Raising a lower bound a few operators at a time: 7 electrons in 6 orbitals of Ni(CN)H⁺

Ni(CN)H⁺, linear at the metal. It lies along z. Bond lengths in Å: C–N 1.17. We keep 7 electrons in 6 atom-centred combinations of ROHF/def2-SVP orbitals of the doublet, and freeze the other 34. They are 1 = sp(N), 2 = dyz(Ni), 3 = px(C), 4 = px(N), 5 = py(C), 6 = py(N).

Let a_p and b_p remove an up and a down electron from orbital p, and E_pq = a_p†a_q + b_p†b_q. Then H = Σ h_pq E_pq + ½ Σ (pq|rs) (E_pq E_rs − δ_qr E_ps) is defined by these rounded integrals, with h_pq = h_qp and (pq|rs) = (qp|rs) = (rs|pq). Any others are set to zero. That can drop small repulsion integrals, apart from their mean field, which we add to h. With that and the rounding, this H is only a model of the active space. Energies are in millihartree.
h11 = −3513, h22 = −2894, h33 = −2742, h44 = −3398, h55 = −2745, h66 = −3402, h25 = −27, h26 = 4, h34 = −153, h56 = −158
(11|11) = 785, (11|22) = 159, (11|33) = 322, (11|44) = 673, (11|55) = 323, (11|66) = 674, (22|22) = 1019, (22|33) = 280, (22|44) = 177, (22|55) = 279, (22|66) = 176, (33|33) = 636, (33|44) = 382, (33|55) = 573, (33|66) = 373, (44|44) = 759, (44|55) = 373, (44|66) = 683, (55|55) = 643, (55|66) = 384, (66|66) = 763
(13|13) = 4, (14|14) = 93, (15|15) = 4, (16|16) = 92, (25|25) = 2, (34|34) = 7, (35|35) = 33, (46|46) = 39, (56|56) = 7
(11|26) = 2, (11|34) = −18, (11|56) = −18, (22|25) = −21, (22|26) = 5, (22|34) = −9, (22|56) = −7, (33|26) = −2, (33|34) = −3, (33|56) = −2, (44|34) = −7, (44|56) = −6, (55|25) = 2, (55|26) = −2, (55|34) = −3, (55|56) = −2, (66|34) = −6, (66|56) = −6
(13|14) = −12, (15|16) = −12, (34|56) = 5, (35|46) = 5

E₀ is the lowest energy of this finite-basis H for N↑ = 4 up and N↓ = 3 down electrons. Write u_p = a_p†a_p and d_p = b_p†b_p for the occupations. ⟨H⟩ is linear in the moments, the expectation values of normal-ordered products, which make up the reduced density matrices (RDMs). As H is real, we can take the state to be real, so that a product and its adjoint have the same moment. Minimizing ⟨H⟩ over all values of the moments that meet a chosen set of necessary conditions is a semidefinite program, and gives a lower bound (the variational 2-RDM method, or bootstrap).

The N-representability conditions that we impose are:
- Sum rules: ⟨(N↑ − 4)X⟩ = ⟨(N↓ − 3)X⟩ = 0, where X is 1, a_p†a_q or b_p†b_q.
- Box bounds: a product of occupations has a moment between 0 and 1, and any other moment is within ±0.5.
- ⟨A†A⟩ ≥ 0 for each single operator A that is a product of one or two creators or annihilators.
- The square O†O has ⟨O†O⟩ ≥ 0 for every real combination O of the operators in a chosen basis, so that their moment matrix ⟨A†B⟩ is positive semidefinite. It has a block for each way of changing N↑ and N↓: a†a (with b†b and 1), a†b, b†a, aa, ba, bb, a†a†, a†b†, b†b†, a, b, a† and b†. Complete blocks give the P (pair), Q (hole pair) and G (particle–hole) conditions.

This H is small enough to diagonalize, so we do that first. To make a trial state, we take the main kets of the exact lowest state, and optimize and round their amplitudes. This trial state, which we don't normalize, gives an upper bound. In its kets, pq creates the singlet pair a_p†b_q† + a_q†b_p†, pp creates a_p†b_p†, and a lone p creates a_p†.
ψ = 50|11 22 34 6⟩ + 42|11 22 44 5⟩ + 37|11 22 34 5⟩ + 35|11 22 33 6⟩ + 33|11 22 44 6⟩ + 17|11 22 33 5⟩ − 6|22 44 66 5⟩ + 5|11 25 34 6⟩ − 5|22 34 66 5⟩ − 4|11 44 55 2⟩ − 4|22 33 44 6⟩ + 3|11 22 46 3⟩ + 3|11 25 33 6⟩ + 3|11 25 44 6⟩ − 3|11 34 55 2⟩ − 2|22 33 44 5⟩ − 2|22 33 66 5⟩
Its energy is U ≈ −14532.718, and its correlation energy, counted from the determinant of its most occupied natural orbitals, is 55. The orbitals hold 1.98, 1.99, 0.89, 1.12, 0.42 and 0.61 electrons, each rounded separately. By the gap we mean U minus the lower bound, and by a gain or loss a rise or fall of the lower bound. We also solve with complete blocks beforehand, and use that bound and E₀ to judge our progress and decide when to stop.

We start from 137 operators, and add 17 by a quick search that, after each solve, takes the candidate with the highest estimated gain per operator. That gives this basis:
Complete blocks: b†
Block a†a: all but a1†a2, a2†a1, a2†a3, a2†a4, a2†a6, a3†a2, a3†a5, a4†a2, a4†a5, a5†a1, a5†a2, a5†a4, u5, a5†a6, a6†a2, b1†b2, b2†b1, b2†b3, b2†b4, b2†b5, b2†b6, b3†b2, b3†b5, b4†b2, b4†b5, b5†b1, b5†b2, b5†b4, d5, b5†b6 and b6†b2
Block a†b: a1†b1, a1†b3, a1†b4, a1†b5, a1†b6, a3†b1, a3†b3, a3†b4, a3†b6, a4†b1, a4†b3, a4†b4, a4†b6, a6†b1, a6†b3, a6†b4, a6†b5, a6†b6
Block b†a: b1†a1, b1†a3, b1†a4, b1†a6, b3†a1, b3†a3, b3†a4, b3†a6, b4†a1, b4†a3, b4†a4, b4†a6, b6†a1, b6†a3, b6†a4, b6†a6
Block aa: a3a1, a4a1, a6a1, a4a3, a6a3, a6a4
Block ba: b1a1, b3a1, b4a1, b6a1, b1a3, b3a3, b4a3, b6a3, b1a4, b3a4, b4a4, b6a4, b5a5, b1a6, b3a6, b4a6, b6a6
Block bb: b3b1, b4b1, b6b1, b4b3, b6b3, b6b4
Block a†a†: a1†a3†, a1†a4†, a1†a6†, a3†a4†, a3†a6†, a4†a6†
Block a†b†: a1†b1†, a1†b3†, a1†b4†, a1†b6†, a2†b2†, a2†b5†, a3†b1†, a3†b3†, a3†b4†, a3†b6†, a4†b1†, a4†b3†, a4†b4†, a4†b6†, a6†b1†, a6†b3†, a6†b4†, a6†b6†
Block b†b†: b1†b3†, b1†b4†, b1†b6†, b3†b4†, b3†b6†, b4†b6†
Block a: all but a2 and a5
Block b: all but b2
Block a†: all but a2† and a5†
The bound is then −14641.1.

At each step we look for single operators or small groups that would rule out the current minimizer, and shortlist them, mainly by cheap estimates that use ψ. We try each candidate by solving again, and keep the one that raises the bound most per operator. Those that we show or work through are picked afterwards: the winner, and a sample that favours large gains and violations. Choices are made before rounding, and ties or very near ties are broken arbitrarily. Gains, losses and computed bounds follow from the rounded gaps, so a very small gain or loss shows as zero. Moments, matrix entries, weights and other diagnostics are each rounded from unrounded values, so they can disagree in the last digits, or show as zero when small. Numbers are computed in floating point unless they are called proved. Proved bounds are rounded outwards, and the windows between them come from the printed numbers, as do percentages. By the minimizer we mean the optimal moments, taken near their analytic centre if they aren't unique.

In tables, O combines the new operators, and perhaps some already in the basis, so that its square has a negative average at the minimizer.

Steps 1 to 6, showing only what we keep:
step | gap | add | O | ⟨O†O⟩ | in ψ | gain
1 | 108.4 | a5†a6 | d2 − 0.8 u6 − 0.7 a5†a6 − 0.7 d6 | −0.21 | 0.068 | 27.9
2 | 80.5 | b2†b6 | b2†b6 + 0.7 d4 − 0.6 u3 | −1.1 | 0.17 | 15.9
3 | 64.6 | a2†a6 | a2†a6 − 0.7 d3 + 0.5 u4 | −1.1 | 0.14 | 15.7
4 | 48.9 | b5†b6 | b2†b6 − 0.4 u3 + 0.4 b5†b6 + 0.2 a3†a4 + 0.2 d4 | −0.030 | 0.013 | 5.2
5 | 43.7 | b2†b5 | a2†a5 + b2†b5 | −1.0 | 0.03 | 5.9
6 | 37.8 | a5†b5† | a2†b2† + 0.7 a5†b5† | −0.49 | 0.29 | 3.8

The dual solution is a certificate: it writes ⟨H⟩ as the bound plus nonnegative terms, such as weighted squares. A term's slack is its value in ψ, so the slacks add up to the gap and show where the bound, or ψ, falls short. In a tight certificate, an operator's square can therefore have a large weight only if the operator nearly annihilates ψ. A certificate's split into squares isn't unique, so squares that we quote in different places can come from different splits. If a square averages to −v at the minimizer, forcing it up to zero should raise the bound by about kv²/2, where k is its stiffness. A new operator often gains more than that, since it allows other squares too. One extra solve gives the stiffness of every square: 1/k = gᵀ(∇²Φ)⁻¹g, where g is the gradient of that average with respect to the independent moments, and Φ = −μ Σ log det is the interior-point solver's barrier, summed over the blocks and scalar inequalities, at the central path's point with μ = gap/200.

Step 7. The gap is 34.0. We try 30 candidates, and show 7.
add | lowest eigenvector of the enlarged matrix | eigenvalue −v | eigenvector's square in ψ | k | kv²/2 | gain
b3†b5 | 0.6 b3†b5 + 0.5 b6†b4 − 0.3 b3†b6 − 0.3 b6†b3 + … | −0.13 | 0.048 | 79 | 0.7 | 0.7
a5†b4 | 0.6 a3†b6 + 0.6 a5†b4 + 0.4 a6†b4 + 0.3 a4†b6 + … | −0.058 | 0.027 | 10 | <0.1 | 1.1
a5†b5 | 0.6 a3†b3 − 0.6 a5†b5 + 0.4 a4†b4 − 0.2 a3†b4 + … | −0.088 | 0.0034 | 5.3 | <0.1 | 0.3
a5a3, a5a4 | 0.6 a5a3 + 0.5 a6a4 − 0.5 a5a4 − 0.4 a6a3 | −0.039 | 0.0022 | 1700 | 1.3 | 1.9
b5a3, b3a5 | 0.7 b3a5 + 0.6 b5a3 − 0.3 b3a6 − 0.2 b6a4 + … | −0.13 | 0.010 | 23 | 0.2 | 4.9
b6b5 | 0.7 b4b3 + 0.7 b6b5 | −0.19 | 0.001 | 28 | 0.5 | 0.4
a3†a5† | 0.7 a3†a6† + 0.5 a4†a6† + 0.4 a3†a5† | −0.025 | 0.0023 | 6000 | 1.9 | 2.1
We keep b5a3 and b3a5. The operator b3a5 − 0.8 b3a6 takes an electron from the antibonding combination of py(C) and py(N), φ5 − 0.8φ6 (where φ_p is orbital p), which holds only 0.03 up electrons. So its square averages to only 0.020 in ψ, against 0.14 for b3a5 alone. The new certificate has b3a5 in the square of b3a5 − 0.93 b3a6 + 0.68 b5a3 + 0.48 b4a6 + …, with weight 31, and its cross terms with b3a5 supply 43 of the coefficient 66 of ⟨a3†b5†b3a5⟩ in ⟨H⟩.

Step 8. The gap is 29.11. We try 29 candidates, and show 11.
Slack in each block or other part of the certificate, leaving out any that rounds to zero: box bounds 0.1, single operators 0.1, a†a 20.9, a†b 1.3, ba 3.2, bb 0.1, a†b† 3.0, b† 0.4.
Terms with most slack, taking at most one from each block: the square of d6 + 0.62 d1 + 0.61 d4 − 2.31 + … with weight 355 has 7; the square of b5a3 − 0.98 b6a3 + 0.75 b6a4 + 0.72 b4a6 + … with weight 22 has 1.6; the square of a4†b4† + 0.79 a3†b3† + 0.75 a4†b3† + 0.67 a3†b4† + … with weight 34 has 1.5.
(a) The minimizer has ⟨a3†b4†b6a5⟩ = 0.092 (0.00 in ψ; coefficient 10 in ⟨H⟩, counting every term with this moment), ⟨d6a5†a6⟩ = 0.115 (0.00 in ψ; coefficient −12 in ⟨H⟩), ⟨u3d4⟩ = 0.172 (0.30 in ψ), ⟨u4d3⟩ = 0.18, ⟨u5d6⟩ = 0.16, ⟨u6d6⟩ = 0.10, ⟨a3†b4†b3a4⟩ = 0.174, ⟨a3†b4†b6a6⟩ = −0.021, ⟨a4†b3†b6a5⟩ = 0 and ⟨a4†b3†b6a6⟩ = −0.02. For O = b4a3 − 0.9 b6a5 − 0.7 b3a4 + 0.7 b6a6,
⟨O†O⟩ = ⟨u3d4⟩ + 0.81⟨u5d6⟩ + 0.49⟨u4d3⟩ + 0.49⟨u6d6⟩ − 1.8⟨a3†b4†b6a5⟩ − 1.4⟨a3†b4†b3a4⟩ + 1.4⟨a3†b4†b6a6⟩ + 1.26⟨a4†b3†b6a5⟩ − 1.26⟨d6a5†a6⟩ − 0.98⟨a4†b3†b6a6⟩ = 0.439 (diagonal) − 0.564 (cross terms) = −0.125, against 0.034 in ψ.
Adding b6a5 would give the enlarged matrix the lowest eigenvalue −0.068, whose eigenvector's square has stiffness 8.7, which suggests a gain of 0.02. It gains 2.15.
(b) The minimizer has ⟨a3†b3†b5a6⟩ = 0.14 (0.00 in ψ; coefficient 0 in ⟨H⟩), ⟨a4†b3†b5a6⟩ = −0.09 (0.00 in ψ; coefficient 10 in ⟨H⟩), ⟨u3d3⟩ = 0.06 (0.13 in ψ), ⟨u6d5⟩ = 0.16 and ⟨d3a3†a4⟩ = 0.10. For O = b3a3 − 0.7 b5a6 − 0.6 b3a4,
⟨O†O⟩ = ⟨u3d3⟩ + 0.49⟨u6d5⟩ + 0.36⟨u4d3⟩ − 1.4⟨a3†b3†b5a6⟩ − 1.2⟨d3a3†a4⟩ + 0.84⟨a4†b3†b5a6⟩ = 0.060 + 0.078 + 0.065 − 0.196 − 0.120 − 0.076 = −0.189, against 0.010 in ψ.
Adding b5a6 would give eigenvalue −0.14 and stiffness 57, so we expect 0.56. It gains 2.17.
Gains from other candidates: a3†a5 → 0.97; b3†b5 → 1.59; a5†b1 → 0.56; a5†b6 → 1.68; a6†b2 → 0.29; a5a3 → 0.32; b6b5 → 0.42; a3†a5† and a4†a5† → 1.83; a5†b3† → 0.71.
We keep b5a6, which takes a pair from py(C) and py(N). The operator b5a6 − 1.2 b5a5 takes an electron from the antibonding combination of py(N) and py(C), φ6 − 1.2φ5, which holds only 0.03 up electrons. So its square averages to only 0.0013 in ψ, against 0.0056 for b5a6 alone. The new certificate has b5a6 in the square of b5a6 − 0.92 b6a6 − 0.51 b5a5 − 0.09 b1a1 + …, with weight 67, and its cross terms with b5a6 supply −12 of the coefficient −24 of ⟨a1†b1†b5a6⟩ in ⟨H⟩.

Step 9. The gap is 26.94. We try 30 candidates, and show 7.
The minimizer has ⟨b3†b4†b6b5⟩ = −0.16 (0.00 in ψ; coefficient 10 in ⟨H⟩), ⟨d3d4⟩ = 0 and ⟨d5d6⟩ = 0. For O = b4b3 + b6b5,
⟨O†O⟩ = ⟨d3d4⟩ + ⟨d5d6⟩ + 2⟨b3†b4†b6b5⟩ = 0.00 + 0.00 − 0.32 = −0.32, against 0.002 in ψ.
Adding b6b5 would give eigenvalue −0.16 and stiffness 61, so we expect 0.78. It gains 0.55.
Other candidates:
add | eigenvector | −v | in ψ | k | kv²/2 | gain
b5†b2 | 0.8 d2 − 0.3 a5†a6 − 0.2 u6 + 0.1 b5†b2 + … | −0.011 | 0.014 | 3400 | 0.21 | 1.62
a5†b6 | 0.6 a5†b6 − 0.6 a4†b3 + 0.4 a6†b6 − 0.3 a3†b3 + … | −0.070 | 0.0047 | 19 | 0.05 | 1.77
a5a3, a5a4 | 0.7 a5a3 − 0.5 a6a3 + 0.4 a6a4 − 0.4 a5a4 | −0.019 | 0.0014 | 1500 | 0.27 | 0.53
b6a5 | 0.6 b6a5 − 0.4 b3a3 − 0.3 b5a5 + 0.3 b3a4 + … | −0.036 | 0.011 | 6.4 | <0.01 | 1.11
a3†a5†, a4†a5† | 0.6 a4†a6† + 0.5 a4†a5† + 0.5 a3†a5† + 0.4 a3†a6† | −0.035 | 0.0006 | 2600 | 1.6 | 1.80
a5†b6† | 0.8 a1†b1† − 0.5 a5†b6† − 0.4 a6†b6† − 0.1 a4†b3† + … | −0.028 | 0.017 | 110 | 0.04 | 0.57
We keep a5†b6, which moves an electron from py(N) to py(C) and flips its spin.

Step 10. The gap is 25.17. We try 29 candidates, and show 7.
The minimizer has ⟨a3†a4†a6a5⟩ = 0.032 (0.000 in ψ; coefficient 10 in ⟨H⟩). For A = a5†a3, B = a6†a4, C = a3†a5 and D = a4†a6,
⟨A†A⟩ = ⟨u3⟩ − ⟨u3u5⟩ = 0.282
⟨A†B⟩ = −⟨a3†a6†a5a4⟩ = −0.259, ⟨B†B⟩ = ⟨u4⟩ − ⟨u4u6⟩ = 0.279
⟨A†C⟩ = 0, ⟨B†C⟩ = ⟨a3†a4†a6a5⟩ = 0.032, ⟨C†C⟩ = ⟨u5⟩ − ⟨u3u5⟩ = 0.282
⟨A†D⟩ = ⟨a3†a4†a6a5⟩ = 0.032, ⟨B†D⟩ = 0, ⟨C†D⟩ = −⟨a3†a6†a5a4⟩ = −0.259, ⟨D†D⟩ = ⟨u6⟩ − ⟨u4u6⟩ = 0.285
So O = A + B − 0.9C − 0.9D has ⟨O†O⟩ = −0.033, against 0.018 in ψ.
Adding a3†a5 would give eigenvalue −0.018 and stiffness 270, so we expect 0.04. It gains 0.08. The new minimizer satisfies this square mainly by moving ⟨a3†a4†a6a5⟩ from 0.032 to 0.021.
Other candidates:
add | eigenvector | −v | in ψ | k | kv²/2 | gain
b3†b5 | 0.6 b3†b5 + 0.5 b6†b4 − 0.4 b3†b6 − 0.4 b6†b3 + … | −0.087 | 0.036 | 190 | 0.72 | 0.84
b4†b5 | 0.6 b4†b5 − 0.5 b6†b3 − 0.5 b4†b6 + 0.3 b6†b4 + … | −0.11 | 0.044 | 94 | 0.57 | 0.77
b5†b2 | 0.8 d2 − 0.3 a5†a6 − 0.3 u6 + 0.1 b5†b2 + … | −0.011 | 0.014 | 4100 | 0.25 | 1.57
b6†b2 | 0.6 b6†b5 − 0.5 d6 − 0.4 a6†a5 − 0.1 b6†b2 + … | −0.014 | 0.016 | 2900 | 0.28 | 1.36
a3†b5, a4†b5, a5†b4 | 0.6 a3†b5 + 0.5 a4†b5 − 0.5 a5†b4 − 0.3 a6†b4 + … | −0.052 | 0.0059 | 59 | 0.08 | 2.51
a6†b5† | 0.5 a6†b5† + 0.5 a5†b5† + 0.4 a4†b4† + 0.3 a3†b3† + … | −0.062 | 0.021 | 240 | 0.46 | 0.60
We keep b5†b2, which moves an electron from dyz(Ni) to py(C).

Step 11. The gap is 23.60. We try 30 candidates, and show 10.
The minimizer has ⟨b5†b6⟩ = 0.22 (0.00 in ψ; coefficient −316 in ⟨H⟩) and ⟨u4d5⟩ = 0.16 (0.00 in ψ). For A = a4†b5, B = a4†b6 and C = a3†b6,
⟨A†A⟩ = ⟨d5⟩ − ⟨u4d5⟩ = 0.0555
⟨A†B⟩ = ⟨b5†b6⟩ − ⟨u4b5†b6⟩ = 0.0838, ⟨B†B⟩ = ⟨d6⟩ − ⟨u4d6⟩ = 0.1301
⟨A†C⟩ = −⟨a3†b5†b6a4⟩ = −0.0549, ⟨B†C⟩ = −⟨d6a3†a4⟩ = −0.1081, ⟨C†C⟩ = ⟨d6⟩ − ⟨u3d6⟩ = 0.119
So O = A − B − 0.4C has ⟨O†O⟩ = −0.0055, against 0.0041 in ψ.
Adding a4†b5 would give eigenvalue −0.0038 and stiffness 5100, so we expect 0.04. It gains 0.08.
Other candidates:
add | eigenvector | −v | in ψ | k | kv²/2 | gain
a3†a5 | 0.6 a4†a6 + 0.5 a3†a5 − 0.3 a5†a3 + 0.2 b4†b6 + … | −0.012 | 0.030 | 490 | 0.04 | 0.13
a4†a5 | 0.6 a4†a6 − 0.6 a4†a5 − 0.3 a6†a3 + 0.3 a3†a6 + … | −0.041 | 0.0085 | 190 | 0.16 | 1.71
b3†b5 | 0.6 b3†b5 + 0.5 b6†b4 − 0.4 b3†b6 − 0.4 b6†b3 + … | −0.082 | 0.035 | 210 | 0.71 | 0.87
b4†b5 | 0.6 b4†b5 − 0.5 b6†b3 − 0.5 b4†b6 + 0.3 b6†b4 + … | −0.10 | 0.040 | 99 | 0.50 | 0.76
a5†b1 | 0.7 a1†b6 + 0.5 a5†b1 + 0.4 a6†b1 + 0.4 a1†b5 | −0.032 | 0.011 | 780 | 0.40 | 0.80
b6†a5 | 0.6 b6†a5 − 0.5 b6†a6 − 0.4 b4†a3 + 0.4 b4†a4 + … | −0.025 | 0.018 | 1200 | 0.38 | 0.35
b6b5 | 0.7 b4b3 + 0.7 b6b5 | −0.14 | 0.001 | 64 | 0.63 | 0.50
a3†a5†, a4†a5† | 0.7 a4†a6† + 0.5 a4†a5† + 0.4 a3†a5† + 0.3 a3†a6† | −0.027 | 0.0006 | 3300 | 1.2 | 1.46
a6†b5† | 0.5 a6†b5† + 0.5 a5†b5† + 0.4 a3†b3† + 0.4 a4†b3† + … | −0.060 | 0.020 | 260 | 0.47 | 0.57
We keep a4†a5, which moves an electron from py(C) to px(N). The operator a4†a5 − 0.8 a4†a6 takes an electron from the antibonding combination of py(C) and py(N), φ5 − 0.8φ6, which holds only 0.03 up electrons. So its square averages to only 0.019 in ψ, against 0.14 for a4†a5 alone. The new certificate has a4†a5 in the square of a4†a6 − 0.74 a4†a5 + 0.51 a3†a6 + 0.25 b4†b6 + …, with weight 44, and its cross terms with a4†a5 supply −65 of the coefficient −316 of ⟨a5†a6⟩ in ⟨H⟩.

Step 12. The gap is 21.89. We try 31 candidates, and show 12.
(a) The minimizer has ⟨b3†b4†b6b5⟩ = −0.20 (0.00 in ψ; coefficient 10 in ⟨H⟩) and ⟨b5†b6⟩ = 0.22 (0.00 in ψ; coefficient −316 in ⟨H⟩). For A = b4†b5, B = b6†b3, C = b4†b6 and D = b6†b4,
⟨A†A⟩ = ⟨d5⟩ − ⟨d4d5⟩ = 0.20
⟨A†B⟩ = −⟨b3†b4†b6b5⟩ = 0.20, ⟨B†B⟩ = ⟨d3⟩ − ⟨d3d6⟩ = 0.24
⟨A†C⟩ = ⟨b5†b6⟩ − ⟨d4b5†b6⟩ = 0.23, ⟨B†C⟩ = 0, ⟨C†C⟩ = ⟨d6⟩ − ⟨d4d6⟩ = 0.25
⟨A†D⟩ = 0, ⟨B†D⟩ = ⟨b3†b4⟩ − ⟨d6b3†b4⟩ = 0.26, ⟨C†D⟩ = 0, ⟨D†D⟩ = ⟨d4⟩ − ⟨d4d6⟩ = 0.29
So O = A − 0.9B − 0.6C + 0.6D has ⟨O†O⟩ = −0.33, against 0.071 in ψ.
Adding b4†b5 would give eigenvalue −0.15 and stiffness 96, so we expect 1.1. It gains 0.86.
(b) The minimizer has ⟨b3†b4†b6b5⟩ = −0.204 (0.00 in ψ; coefficient 10 in ⟨H⟩), ⟨d4⟩ = 0.30 (0.55 in ψ), ⟨d3⟩ = 0.26 (0.46 in ψ), ⟨d5⟩ = 0.21, ⟨d3d5⟩ = 0.00, ⟨d3d6⟩ = 0.01, ⟨d4d6⟩ = 0.01, ⟨b3†b4⟩ = 0.254 and ⟨d6b3†b4⟩ = −0.001. For O = b6†b4 − 0.8 b6†b3 + 0.7 b3†b5,
⟨O†O⟩ = [⟨d4⟩ − ⟨d4d6⟩] + 0.64[⟨d3⟩ − ⟨d3d6⟩] + 0.49[⟨d5⟩ − ⟨d3d5⟩] − 1.6[⟨b3†b4⟩ − ⟨d6b3†b4⟩] + 1.4⟨b3†b4†b6b5⟩ = 0.290 + 0.160 + 0.103 − 0.408 − 0.286 = −0.141, against 0.10 in ψ.
Adding b3†b5 would give eigenvalue −0.12 and stiffness 110, so we expect 0.79. It gains 1.05.
Gains from other candidates: a3†a5 → 0.07; b5†b4 → 0.43; a3†b5, a4†b5 and a5†b4 → 2.62; a3†b5 and a5†b4 → 1.36; b5a4 → 0.66; b6b5 → 0.75; a3†a5† → 0.37; a3†a5† and a4†a5† → 0.72; a5†b1† → 0.19; a5†b6† → 0.79.
We keep b3†b5, which moves an electron from py(C) to px(C).

Step 13. The gap is 20.84. We try 30 candidates, and show 9.
(a) The minimizer has ⟨u4b5†b6⟩ = 0.151 (0.00 in ψ; coefficient −12 in ⟨H⟩), ⟨d5a3†a4⟩ = 0.107 (0.00 in ψ; coefficient −6 in ⟨H⟩), ⟨u3d5⟩ = 0.069, ⟨u4d5⟩ = 0.176, ⟨u4d6⟩ = 0.136 and ⟨a3†b5†b6a4⟩ = 0.058. For O = b5a4 − 0.8 b5a3 − 0.7 b6a4,
⟨O†O⟩ = ⟨u4d5⟩ + 0.64⟨u3d5⟩ + 0.49⟨u4d6⟩ − 1.6⟨d5a3†a4⟩ − 1.4⟨u4b5†b6⟩ + 1.12⟨a3†b5†b6a4⟩ = 0.176 + 0.044 + 0.067 − 0.171 − 0.211 + 0.065 = −0.030, against 0.0044 in ψ.
Adding b5a4 would give eigenvalue −0.018 and stiffness 5700, so we expect 0.92. It gains 1.26.
(b) The minimizer has ⟨d4⟩ = 0.289 (0.55 in ψ), ⟨d3⟩ = 0.236 (0.46 in ψ), ⟨u5d3⟩ = 0.076, ⟨u6d4⟩ = 0.151 and ⟨a5†b4†b3a6⟩ = 0.167. For O = a6†b4 + 0.9 a5†b3,
⟨O†O⟩ = [⟨d4⟩ − ⟨u6d4⟩] + 0.81[⟨d3⟩ − ⟨u5d3⟩] − 1.8⟨a5†b4†b3a6⟩ = 0.138 + 0.130 − 0.301 = −0.033, against 0.0047 in ψ.
Adding a5†b3 would give eigenvalue −0.066 and stiffness 490, so we expect 1.1. It gains 1.20.
(c) The minimizer has ⟨d6⟩ = 0.28 (0.01 in ψ). For A = a1†b1†, B = a5†b6† and C = a6†b6†,
⟨A†A⟩ = 1 − ⟨u1⟩ − ⟨d1⟩ + ⟨u1d1⟩ = 0.017
⟨A†B⟩ = ⟨a1†b1†b6a5⟩ = 0.104, ⟨B†B⟩ = 1 − ⟨u5⟩ − ⟨d6⟩ + ⟨u5d6⟩ = 0.44
⟨A†C⟩ = ⟨a1†b1†b6a6⟩ = −0.043, ⟨B†C⟩ = −⟨a5†a6⟩ + ⟨d6a5†a6⟩ = −0.335, ⟨C†C⟩ = 1 − ⟨u6⟩ − ⟨d6⟩ + ⟨u6d6⟩ = 0.26
So O = A − 0.7B − 0.7C has ⟨O†O⟩ = −0.054, against 0.026 in ψ.
Adding a5†b6† would give eigenvalue −0.079 and stiffness 350, so we expect 1.1. It gains 1.50.
Gains from other candidates: a5†a4 → 0.92; a4†b5 → 0.09; b6b5 → 0.00; a2†a3† → 0.06; a3†a5† → 0.94; a6†b5† → 0.60.
We keep a5†b6†, which puts a pair into py(C) and py(N). The operator a5†b6† + 1.2 a6†b6† puts an electron into the bonding combination of py(C) and py(N), φ5 + 1.2φ6, which already holds 0.98 up electrons. So its square averages to only 0.047 in ψ, against 0.59 for a5†b6† alone. The new certificate has a5†b6† in the square of a1†b1† − 0.63 a5†b6† − 0.59 a6†b6† − 0.45 a3†b3† + …, with weight 17, and its cross terms with a5†b6† supply −22 of the coefficient −24 of ⟨a1†b1†b6a5⟩ in ⟨H⟩.

Step 14. The gap is 19.34. We try 30 candidates, and show 11.
Terms with most slack: the square of d6 + 0.98 d1 + 0.96 d4 − 3.64 + … with weight 278 has 4.5; the square of a1†b1† − 0.14 a4†b3† − 0.14 a3†b3† + 0.1 a6†b6† + … with weight 352 has 1.3.
(a) The minimizer has ⟨u6a3†a4⟩ = 0.258 (0.281 in ψ; coefficient −12 in ⟨H⟩) and ⟨a3†a5†a6a4⟩ = 0.144 (0.172 in ψ; coefficient 10 in ⟨H⟩). For A = a3†a6†, B = a4†a6† and C = a3†a5†,
⟨A†A⟩ = 1 − ⟨u3⟩ − ⟨u6⟩ + ⟨u3u6⟩ = 0.268
⟨A†B⟩ = −⟨a3†a4⟩ + ⟨u6a3†a4⟩ = −0.191, ⟨B†B⟩ = 1 − ⟨u4⟩ − ⟨u6⟩ + ⟨u4u6⟩ = 0.145
⟨A†C⟩ = −⟨a5†a6⟩ + ⟨u3a5†a6⟩ = −0.267, ⟨B†C⟩ = ⟨a3†a5†a6a4⟩ = 0.144, ⟨C†C⟩ = 1 − ⟨u3⟩ − ⟨u5⟩ + ⟨u3u5⟩ = 0.29
So O = A + 0.7B + 0.5C has ⟨O†O⟩ = −0.022, against less than 0.0001 in ψ.
Adding a3†a5† would give eigenvalue −0.012 and stiffness 6000, so we expect 0.43. It gains 0.55.
(b) The minimizer has ⟨u4b5†b6⟩ = 0.147 (0.00 in ψ; coefficient −12 in ⟨H⟩), ⟨d5a3†a4⟩ = 0.107 (0.00 in ψ; coefficient −6 in ⟨H⟩), ⟨u3d5⟩ = 0.069, ⟨u4d5⟩ = 0.173, ⟨u4d6⟩ = 0.131 and ⟨a3†b5†b6a4⟩ = 0.060. For O = b5a4 − 0.8 b5a3 − 0.7 b6a4,
⟨O†O⟩ = ⟨u4d5⟩ + 0.64⟨u3d5⟩ + 0.49⟨u4d6⟩ − 1.6⟨d5a3†a4⟩ − 1.4⟨u4b5†b6⟩ + 1.12⟨a3†b5†b6a4⟩ = 0.173 + 0.044 + 0.064 − 0.171 − 0.206 + 0.067 = −0.029, against 0.0044 in ψ.
Adding b5a4 would give eigenvalue −0.016 and stiffness 5500, so we expect 0.70. It gains 1.05.
(c) The minimizer has ⟨a5†b6†b5a6⟩ = 0.1571 (0.00 in ψ; coefficient 14 in ⟨H⟩), ⟨u5d6⟩ = 0.146 and ⟨u6d5⟩ = 0.157. For O = b6a5 − b5a6,
⟨O†O⟩ = ⟨u5d6⟩ + ⟨u6d5⟩ − 2⟨a5†b6†b5a6⟩ = 0.1460 + 0.1570 − 0.3142 = −0.0112, against 0.013 in ψ.
Adding b6a5 would give eigenvalue −0.012 and stiffness 870, so we expect 0.06. It gains 0.25.
Gains from other candidates: a5†a4 → 0.73; b4†b5 → 0.10; a3†b5, a4†b5 and a5†b4 → 2.08; a5†b3 → 0.47; a5†b5 → 0.74; a2†a3† → 0.04; a6†b5† → 0.41; b2†b3†, b2†b4† and b4†b5† → 0.06.
We keep b5a4, which takes a pair from px(N) and py(C). The operator b5a4 − 1.2 b5a3 takes an electron from the antibonding combination of px(N) and px(C), φ4 − 1.2φ3, which holds only 0.03 up electrons. So its square averages to only 0.0017 in ψ, against 0.0049 for b5a4 alone. The new certificate has b5a4 in the square of b5a3 − 0.9 b5a4 + 0.8 b6a4 − 0.65 b3a6 + …, with weight 42.

Step 15. The gap is 18.29. We try 29 candidates, and show 7.
add | eigenvector | −v | in ψ | k | kv²/2 | gain
a5†a4 | 0.5 a6†a4 − 0.5 a6†a3 + 0.5 a5†a4 − 0.3 b3†b6 + … | −0.018 | 0.0085 | 1700 | 0.28 | 0.54
a3†b5 | 0.7 a4†b6 + 0.6 a3†b5 − 0.3 a6†b3 + 0.2 a6†b4 + … | −0.013 | 0.0044 | 3700 | 0.31 | 0.60
a3†b5, a4†b5, a5†b3 | 0.6 a5†b3 − 0.5 a4†b5 − 0.4 a3†b5 + 0.4 a6†b3 + … | −0.039 | 0.0007 | 600 | 0.46 | 1.50
a5†b1 | 0.9 a1†b5 + 0.4 a6†b1 + 0.3 a5†b1 + 0.1 a1†b6 | −0.0064 | 0.0051 | 1100 | 0.02 | 0.07
a5†b5 | 0.6 a5†b5 + 0.4 a6†b6 − 0.4 a4†b3 − 0.3 a3†b3 + … | −0.021 | 0.0042 | 11 | <0.01 | 1.03
b5b3 | 0.7 b5b3 + 0.7 b6b4 + … | −0.021 | 0.0042 | 770 | 0.17 | 0.20
a6†b5† | 0.5 a6†b5† + 0.5 a5†b5† + 0.4 a3†b3† + 0.4 a4†b3† + … | −0.030 | 0.017 | 600 | 0.27 | 0.47
We keep a5†b5, which flips the spin in py(C).

Step 16. The gap is 17.26. We try 29 candidates, and show 7.
add | eigenvector | −v | in ψ | k | kv²/2 | gain
b6†b2 | 0.6 b6†b5 − 0.5 d6 + 0.2 d2 − 0.1 b6†b2 + … | −0.0065 | 0.011 | 12000 | 0.25 | 0.54
a5†b2 | 0.6 a5†b5 + 0.5 a6†b6 − 0.4 a5†b6 − 0.1 a5†b2 + … | −0.011 | 0.0027 | 260 | 0.02 | 0.57
a6†b2 | 0.6 a5†b5 + 0.5 a6†b6 − 0.4 a6†b5 + 0.2 a6†b2 + … | −0.011 | 0.0022 | 210 | 0.01 | 0.58
b5†a5, b5†a6, b6†a5 | 0.5 b4†a3 − 0.5 b6†a5 + 0.4 b6†a6 − 0.4 b4†a4 + … | −0.0071 | 0.022 | 1300 | 0.03 | 0.06
b6a5 | 0.6 b6a5 − 0.5 b3a4 + 0.4 b3a3 − 0.3 b6a6 + … | −0.018 | 0.0033 | 490 | 0.08 | 0.34
a3†a5† | 0.7 a3†a6† + 0.6 a4†a6† + 0.4 a3†a5† | −0.0084 | 0.00033 | 5300 | 0.19 | 0.28
a6†b5† | 0.5 a6†b5† + 0.5 a5†b5† + 0.4 a3†b3† + 0.4 a4†b3† + … | −0.033 | 0.016 | 620 | 0.34 | 0.70
We keep a6†b5†, which puts a pair into py(C) and py(N). To see why a6†b5† and a5†b5† go together, note that a6†b5†|11 22 34 5⟩ = −a5†b5†|11 22 34 6⟩. These kets have amplitudes 37 and 50 in ψ, so they cancel in a6†b5† + 0.74 a5†b5†. Its square averages to 0.034 in ψ, against 0.40 for a6†b5† alone. The new certificate has a6†b5† in the square of a6†b6† + 0.94 a6†b5† + 0.92 a5†b5† − 0.51 a1†b1† + …, with weight 11, and its cross terms with a6†b5† supply −10 of the coefficient −24 of ⟨a1†b1†b5a6⟩ in ⟨H⟩.

Step 17. The gap is 16.56. We try 29 candidates, and show 8.
Slack by part: box bounds 0.1, single operators 0.1, a†a 9.3, a†b 2.5, ba 2.0, bb 0.1, a†b† 2.5.
(a) The minimizer has ⟨b5†b6⟩ = 0.20 (0.00 in ψ; coefficient −316 in ⟨H⟩) and ⟨a5†b6†b5a6⟩ = 0.13 (0.00 in ψ; coefficient 14 in ⟨H⟩). For A = a6†b6, B = a6†b5, C = a5†b5 and D = a6†b2,
⟨A†A⟩ = ⟨d6⟩ − ⟨u6d6⟩ = 0.142
⟨A†B⟩ = ⟨b5†b6⟩ − ⟨u6b5†b6⟩ = 0.0891, ⟨B†B⟩ = ⟨d5⟩ − ⟨u6d5⟩ = 0.060
⟨A†C⟩ = −⟨a5†b6†b5a6⟩ = −0.131, ⟨B†C⟩ = −⟨d5a5†a6⟩ = −0.077, ⟨C†C⟩ = ⟨d5⟩ − ⟨u5d5⟩ = 0.143
⟨A†D⟩ = ⟨b2†b6⟩ − ⟨u6b2†b6⟩ = −0.018, ⟨B†D⟩ = ⟨b2†b5⟩ − ⟨u6b2†b5⟩ = 0.044, ⟨C†D⟩ = −⟨a5†b2†b5a6⟩ = −0.057, ⟨D†D⟩ = ⟨d2⟩ − ⟨u6d2⟩ = 0.41
So O = A − 0.9B + 0.5C + 0.2D has ⟨O†O⟩ = −0.014, against 0.0028 in ψ.
Adding a6†b2 would give eigenvalue −0.011 and stiffness 190, so we expect 0.01. It gains 0.59.
(b) The minimizer has ⟨b3†b4†b6b5⟩ = −0.0068 (0.000 in ψ; coefficient 10 in ⟨H⟩), ⟨d3d4⟩ = 0 and ⟨d5d6⟩ = 0. For O = b4b3 + b6b5,
⟨O†O⟩ = ⟨d3d4⟩ + ⟨d5d6⟩ + 2⟨b3†b4†b6b5⟩ = 0.0000 + 0.0000 − 0.0136 = −0.0136, against 0.0017 in ψ.
Adding b6b5 would give eigenvalue −0.0068 and stiffness 1000, so we expect 0.02. It gains 0.02. The new minimizer satisfies this square mainly by moving ⟨b3†b4†b6b5⟩ from −0.0068 to 0.
(c) The minimizer has ⟨u3⟩ = 0.437 (0.432 in ψ). For A = a2†a3† and B = a3†a6†,
⟨A†A⟩ = 1 − ⟨u2⟩ − ⟨u3⟩ + ⟨u2u3⟩ = 0.0014
⟨A†B⟩ = ⟨a2†a6⟩ − ⟨u3a2†a6⟩ = −0.031, ⟨B†B⟩ = 1 − ⟨u3⟩ − ⟨u6⟩ + ⟨u3u6⟩ = 0.27
So O = A + 0.1B has ⟨O†O⟩ = −0.0021, against 0.00028 in ψ.
Adding a2†a3† would give eigenvalue −0.0028 and stiffness 12000, so we expect 0.05. It gains 0.03.
Gains from other candidates: a2†b2 → 0.50; b6†a5 → 0.00; b4a5 → 0.26; b6a5 → 0.21; a3†a5† → 0.19.
We keep a6†b2, which moves an electron from dyz(Ni) to py(N) and flips its spin. Note that a5†b5|11 25 34 6⟩ = −a6†b2|11 22 34 5⟩. These kets have amplitudes 5 and 37 in ψ, so they cancel in a5†b5 + 0.14 a6†b2. Its square averages to 0.00074 in ψ, against 0.0056 for a5†b5 alone. The new certificate has a6†b2 in the square of a6†b6 − 0.93 a6†b5 + 0.92 a5†b5 + 0.21 a6†b2 + …, with weight 38, and its cross terms with a6†b2 supply −15 of the coefficient −54 of ⟨b2†b5⟩ in ⟨H⟩.

Step 18. The gap is 15.97. We try 29 candidates.
As a check, we then solve for each operator not yet in block a†a, with these gains: a1†a2 → 0.00; a2†a1 → 0.00; a2†a3 → 0.00; a2†a4 → 0.01; a3†a2 → 0.00; a3†a5 → 0.13; a4†a2 → 0.00; a5†a1 → 0.01; a5†a2 → 0.35; a5†a4 → 0.38; u5 → 0.00; a6†a2 → 0.34; b1†b2 → 0.00; b2†b1 → 0.00; b2†b3 → 0.28; b2†b4 → 0.19; b3†b2 → 0.00; b4†b2 → 0.00; b4†b5 → 0.20; b5†b1 → 0.00; b5†b4 → 0.04; d5 → 0.00; b6†b2 → 0.73.
And for each not yet in block a†b: a1†b2 → 0.00; a2†b1 → 0.00; a2†b2 → 0.02; a2†b3 → 0.00; a2†b4 → 0.00; a2†b5 → 0.01; a2†b6 → 0.03; a3†b2 → 0.00; a3†b5 → 0.50; a4†b2 → 0.00; a4†b5 → 0.04; a5†b1 → 0.00; a5†b2 → 0.03; a5†b3 → 0.11; a5†b4 → 0.12.
The best of these is also the best of our candidates. We keep b6†b2, which moves an electron from dyz(Ni) to py(N).

Step 19. The gap is 15.24. We try 29 candidates, and show 8.
add | eigenvector | −v | in ψ | k | kv²/2 | gain
b2†b3 | 0.7 b2†b3 + 0.5 a6†a3 − 0.5 a6†a4 − 0.05 b6†b4 + … | −0.20 | 0.007 | 24 | 0.48 | 0.44
a3†b5 | 0.6 a3†b5 + 0.6 a4†b6 − 0.5 a6†b3 + 0.3 a6†b4 + … | −0.010 | 0.0048 | 4700 | 0.24 | 0.44
a3†b5, a5†b3, a5†b4 | 0.6 a5†b3 + 0.6 a6†b3 + 0.3 a3†b6 − 0.3 a5†b4 + … | −0.017 | 0.0027 | 1600 | 0.23 | 0.82
b2†a6 | 0.7 b2†a6 + 0.4 b3†a4 − 0.3 b3†a3 + 0.3 b4†a4 + … | −0.26 | 0.011 | 12 | 0.41 | 0.47
b6a5 | 0.6 b6a5 + 0.5 b4a3 − 0.4 b5a5 − 0.4 b3a3 + … | −0.018 | 0.0040 | 600 | 0.10 | 0.48
a2†a3† | 0.9 a2†a3† + 0.3 a3†a6† + 0.2 a4†a6† | −0.0025 | 0.00023 | 12000 | 0.04 | 0.02
a3†b2† | 0.9 a3†b2† + 0.4 a6†b3† + 0.3 a6†b4† − 0.04 a3†b6† + … | −0.090 | 0.013 | 21 | 0.09 | 0.14
a4†b2† | 0.8 a4†b2† − 0.5 a6†b4† − 0.3 a6†b3† − 0.05 a4†b6† + … | −0.15 | 0.006 | 34 | 0.38 | 0.36
We keep b6a5, which takes a pair from py(C) and py(N).

With 20 operators added, the bound is −14547.48 and the gap is 14.76. We stop here to keep the program small.

Gains from completing one block: a†a → 2.16; a†b → 1.17; b†a → 0.88; aa → 0.00; ba → 0.80; bb → 0.62; a†a† → 0.41; a†b† → 1.17; b†b† → 0.06.
Completing every block, which gives all of P, Q and G, would leave a gap of 9.55. Adding the T1 and T2 conditions as well, ⟨O†O + OO†⟩ ≥ 0 for every cubic O, would leave 1.313.

A cheaper search takes the candidate with the highest score per operator at each step, without trying the others. Let −v be the lowest eigenvalue that the candidate's block would have at the minimizer, and s the average in ψ of that eigenvector's square. From the same start, each score picks up to 13 operators, and stops sooner if it finds no candidate that fits. These are its picks, and the gap after each:
By the violation v: b2†b6 → 92.7; a2†a6 → 76.8; b2†b5 → 71.8; a5†b5† → 68.6; a5†a6 → 40.1; b6b5 → 39.8; b5a6 → 36.8; a6†b5† → 35.3; a5†b5 → 35.0; b5†a5 and b5†a6 → 30.1; b5†b6 → 24.99; b3a5 → 23.92.
By the relative violation v/(v + s): a5†b1† → 107.6; a2†b1† → 106.3; a1†a2† → 104.3; b1†b2† → 100.9; a1†b2† → 99.2; a2†b6 → 97.4; b6b5 → 97.2; b5b2 → 97.2; a5†b5 → 93.3; a2†b5 → 93.3; b2†b5 → 87.9; a2†b2 → 83.2; a5†a6† → 83.1.
By their product v²/(v + s): a2†a6 → 92.5; b2†b6 → 76.8; b2†b5 → 71.8; a5†b5† → 68.6; a5†b6† → 58.8; b5a6 → 52.2; a5†a6 → 36.7; b6b5 → 36.3; a5†b5 → 36.0; b5†a5 and b5†a6 → 31.0; a6†b5† → 28.81; b6a5 → 28.22.
The search above left 20.84 after 13 operators.

The sum-of-squares certificate for the conditions that we chose, rounded to rational numbers and verified in exact arithmetic, proves E₀ ≥ −14547.48. These are some of its main squares:
weight | operator | slack
391 | u6 + 0.8 d6 + 0.65 u4 − 2.82 + … | 3.1
187 | u4 + 0.69 d4 − 0.57 a4†a3 − 1.54 + … | 1.2
117 | b3a3 + 0.6 b4a4 − 0.57 b3a4 − 0.51 b4a3 + … | 0.3
78 | a3†b3 + 0.72 a4†b4 − 0.58 a3†b4 − 0.36 a6†b5 + … | 0.9
44 | b4a3 − 0.91 b3a4 − 0.3 b6a6 + 0.13 b5a6 + … | 0.2
38 | a4†a6 − 0.79 a4†a5 + 0.65 a6†a4 + 0.46 a3†a6 + … | 0.7

With the trial state, we have proved −14547.48 ≤ E₀ ≤ −14532.71, a window of 14.77, or 27% of ψ's correlation energy. Our earlier diagonalization gave E₀ ≈ −14533.70, so the lower bound is off by 13.78 and the upper by 0.99.